Moment hierarchy for the spin-1/2 Heisenberg model on the stacked square-kagome lattice, J = (1, 1, 1, 1)

Spins 1/2 sit on the infinite stacked square-kagome lattice (identical layers directly above each other). Its 3D cell has six sites (A1, A2, B1 to B4), and B2(0,1,0) is B2 shifted by (0,1,0) cells. Each cell's 18 bonds form four symmetry classes:
class 1, J₁ = 1: A1–B1, A1–B2(0,1,0), A1–B3, A1–B4(0,1,0), A2–B1(−1,0,0), A2–B2(−1,0,0), A2–B3, A2–B4 (in a layer, making sheets)
class 2, J₂ = 1: B1–B2, B1–B3, B2–B4, B3–B4 (in a layer, making squares)
class 3, J₃ = 1: A1–A1(0,0,1), A2–A2(0,0,1) (between layers, making chains)
class 4, J₄ = 1: B1–B1(0,0,1), B2–B2(0,0,1), B3–B3(0,0,1), B4–B4(0,0,1) (between layers, making chains)
H = Σ J Sᵢ·Sⱼ counts each bond once, with ħ = 1. Bound the ground-state energy per site, e.

Bounds and proved ranges are rounded outwards (lower ends down, upper ends up), and a tiny safety margin can shift even round values. Gaps and percentages come from the printed numbers.

Let c₁, c₂, c₃, c₄ be the means of ⟨S·S⟩ over each class. Then e = (4/3)c₁ + (2/3)c₂ + (1/3)c₃ + (2/3)c₄. Squares give a first bound. Their four-spin terms cancel by S×S = iS, and an unbonded pair is given its extreme S·S.
Let S be A1's spin, and L₁ the sum over B1, B2(0,1,0), B3, B4(0,1,0) and L₃ the sum over A1(0,0,1), A1(0,0,−1). For U = −3.5 S − 0.5 L₁ − 0.5 L₃ + iS×(0.9 L₁ + L₃) and V = 1.8 + S·(0.9 L₁ + L₃),
  0 ≤ U†·U + V² = 12.4275 + 11.33 S·L₁ + 12.1 S·L₃ + 0.8575 L₁² + 1.85 L₁·L₃ + L₃².
On average S·L₁ = 4c₁, S·L₃ = 2c₃, L₁² ≤ 5 + 4c₂, L₁·L₃ ≤ 2 and L₃² ≤ 2, so 45.32 c₁ + 3.43 c₂ + 24.2 c₃ ≥ −22.415.
Let S be B1's spin, and L₁ the sum over A1, A2(1,0,0), L₂ the sum over B2, B3 and L₄ the sum over B1(0,0,1), B1(0,0,−1). For U = −3.5 S − 0.5 L₁ − 0.5 L₂ − 0.5 L₄ + iS×(0.9 L₁ + 0.9 L₂ + L₄) and V = 1.8 + S·(0.9 L₁ + 0.9 L₂ + L₄),
  0 ≤ U†·U + V² = 12.4275 + 11.33 S·L₁ + 11.33 S·L₂ + 12.1 S·L₄ + 0.8575 L₁² + 1.715 L₁·L₂ + 1.85 L₁·L₄ + 0.8575 L₂² + 1.85 L₂·L₄ + L₄².
On average S·L₁ = 2c₁, S·L₂ = 2c₂, S·L₄ = 2c₄, L₁² ≤ 2, L₁·L₂ ≤ 0.5 + 2c₁, L₁·L₄ ≤ 1, L₂² ≤ 2, L₂·L₄ ≤ 1 and L₄² ≤ 2, so 26.09 c₁ + 22.66 c₂ + 24.2 c₄ ≥ −22.415.
Multiplying by 0.01368 and 0.02735 and adding gives e ≥ −0.91969 + R, with the remainder R = −0.00021 c₁ − 0.000007 c₂ + 0.00228 c₃ + 0.0048 c₄ (rounded away from zero). Since c₁ ≤ 1/4, c₂ ≤ 1/4, c₃ ≥ −3/4 and c₄ ≥ −3/4, R ≥ −0.00537. So e ≥ −0.9251.

Any state bounds e from above. These repeat a unit along the given cell vectors, perhaps with commuting or disjoint gates on top, so that interval arithmetic can evaluate them on the infinite lattice.
optimized unit | repeated by | e ≤
twelve unentangled spins | (1,0,0) (0,1,0) (0,0,2) | −0.5 + 10⁻⁶
twelve spins with 36 commuting gates exp(−iθSᶻSᶻ), one a bond, in local axes | (1,0,0) (0,1,0) (0,0,2) | −0.6358
one 12-site cluster | (1,0,0) (0,1,0) (0,0,2) | −0.6034
one 12-site cluster joined by three 4-site gates | (1,0,0) (0,1,0) (0,0,2) | −0.6530

The matrix ⟨P†Q⟩ over any list of operators is positive semidefinite in every state. A ground state averaged over symmetries keeps its energy, so entries can be equated under translations and 16 point operations, and many vanish or coincide by spin symmetries and time reversal. Optimizing over the remaining entries, or moments, is a semidefinite program, whose dual certificate is verified in interval arithmetic. Lists are centred on A1 and B1, with 1 included, and reach is the sum of an operator's sites' distances from the centre, in bonds. For example, with A1, B1, A1(0,0,1) as sites 0 to 2, the matrix's real part, summed over components, includes
P \ Q | S₀ | S₁ | S₂ | iS₀×S₁ | iS₀×S₂
S₀ | 3/4 | c₁ | c₃ | −c₁ | −c₃
S₁ | c₁ | 3/4 | ⟨S₁·S₂⟩ | c₁ | 0
S₂ | c₃ | ⟨S₁·S₂⟩ | 3/4 | 0 | c₃
iS₀×S₁ | −c₁ | c₁ | 0 | 3/8 − (1/2)c₁ | (1/2)⟨S₁·S₂⟩
iS₀×S₂ | −c₃ | 0 | c₃ | (1/2)⟨S₁·S₂⟩ | 3/8 − (1/2)c₃

rung | operators added (how many at each centre) | moments | e ≥ | relative gap to −0.6530 | uncertified c₁, c₂, c₃, c₄ | seconds
1 | Sᵢ to reach 1 (7+7) | 13 | −1.5001 | 130% | −0.37, −0.38, −0.75, −0.75 | <0.1
2 | Sᵢ to reach 2 (25+24) | 51 | −1.5001 | 130% | −0.38, −0.37, −0.75, −0.75 | <0.1
3 | Sᵢ·Sⱼ on bonds to reach 4 (44+42) | 205 | −1.0302 | 58% | −0.25, −0.25, −0.54, −0.54 | <0.1
4 | Sᵢ×Sⱼ on bonds to reach 4 (44+42) | 501 | −0.7806 | 20% | −0.21, −0.21, −0.37, −0.37 | 0.2
5 | rank-2 SᵢSⱼ on bonds to reach 4 (44+42) | 501 | −0.7806 | 20% | −0.21, −0.21, −0.37, −0.37 | 0.3
6 | products of spins two steps apart to reach 2 (93+90) | 1309 | −0.7658 | 17% | −0.20, −0.20, −0.36, −0.36 | 1
7 | three-spin products to reach 3 (164+164) | 1309 | −0.7406 | 13% | −0.18, −0.19, −0.37, −0.37 | 4
8 | Sᵢ·Sⱼ on bonds to reach 5 (106+102); Sᵢ×Sⱼ on bonds to reach 6 (126+122); products of spins two steps apart to reach 3 (141+144) | 4478 | −0.7324 | 12% | −0.18, −0.19, −0.37, −0.37 | 37
Rank 2 is the symmetric traceless part of the tensor product, and pairs two steps apart get all three products. Three-spin products live on connected triples, as Sᵢ(Sⱼ·Sₖ) and Sᵢ·(Sⱼ×Sₖ). The levels of a two-arm star require 2c₃ ≥ −1, but rungs 1, 2 and 3 have −1.50, −1.50 and −1.08. Rung 4 has −0.74.

Starting from rung 7's −0.7406, each group of operators is either dropped or extended by one shell, and the extensions' gains were used to choose rung 8:
operators | e ≥ if dropped | next reach (how many) | moments | e ≥ if extended
Sᵢ | −0.7434 | 3 (61+60) | 2291 | −0.7398
Sᵢ·Sⱼ on bonds | −0.7419 | 5 (106+102) | 1949 | −0.7399
Sᵢ×Sⱼ on bonds | −0.7505 | 5 (106+102) | 2572 | −0.7353
rank-2 SᵢSⱼ on bonds | −0.7406 | not run | – | –
products of spins two steps apart | −0.7432 | 3 (141+144) | 1922 | −0.7378
three-spin products | −0.7658 | not run | – | –
Dropping three-spin products costs most, 0.0252 or 29% of that rung's gap. Of the extensions that were run, that of Sᵢ×Sⱼ on bonds gains most, 0.0053 or 6.1% of that rung's gap. Adding Sᵢ·Sⱼ on bonds gained 0.4699 at first, but only 0.0013 of that is lost by dropping them now.

Rung 8 raises the −0.9251 worked out above to −0.7324, with a separate certificate that isn't printed. So −0.7324 ≤ e ≤ −0.6530, which is 0.1530 to 0.2324 below the unentangled state's −0.5. Diagonalizing 18 sites with periods (1,0,0) (0,1,0) (0,0,3) gives an uncertified −0.6073, which the upper bound rules out for the infinite lattice. Minimizing and maximizing a mean under rung 7 and e ≤ −0.6530 bounds it too.
symmetry-averaged mean | rung 8, uncertified | best trial state | proved range
c₁ | −0.180 | −0.136 | −0.333 to −0.019
c₂ | −0.186 | −0.191 | −0.438 to 0.173
c₃ | −0.369 | −0.356 | not run
c₄ | −0.367 | −0.338 | −0.455 to −0.146
S·S on A1–B1(0,0,1) (2 steps) | 0.115 | not run | −0.024 to 0.220
S·S on A1–A1(0,0,2) (2 steps) | 0.200 | not run | ≥ −0.350
S·S on A1–B2(0,0,1) (3 steps) | −0.055 | not run | ≥ −0.275
S·S on A1–B1(0,0,2) (3 steps) | −0.107 | not run | not run
S·S on A1–B2(0,0,2) (4 steps) | 0.054 | not run | not run

At other values of J₂, rung 7 and a state with commuting gates, its repeating unit and angles chosen afresh for each row, give these bounds, beside the rung's uncertified means:
J₂ | e ≥ | e ≤ | relative gap | c₁ | c₂ | c₃ | c₄ | S·S on A1–B1(0,0,1)
0.25 | −0.7397 | −0.6849 | 8.0% | −0.31 | 0.16 | −0.30 | −0.38 | 0.21
0.5 | −0.7196 | −0.6531 | 10% | −0.28 | 0.07 | −0.31 | −0.40 | 0.19
0.75 | −0.7192 | −0.6256 | 15% | −0.23 | −0.07 | −0.34 | −0.39 | 0.15
1.25 | −0.7796 | −0.6674 | 17% | −0.14 | −0.27 | −0.40 | −0.34 | 0.10
1.5 | −0.8303 | −0.7163 | 16% | −0.12 | −0.33 | −0.42 | −0.31 | 0.08
2 | −0.9528 | −0.8258 | 15% | −0.08 | −0.40 | −0.44 | −0.26 | 0.06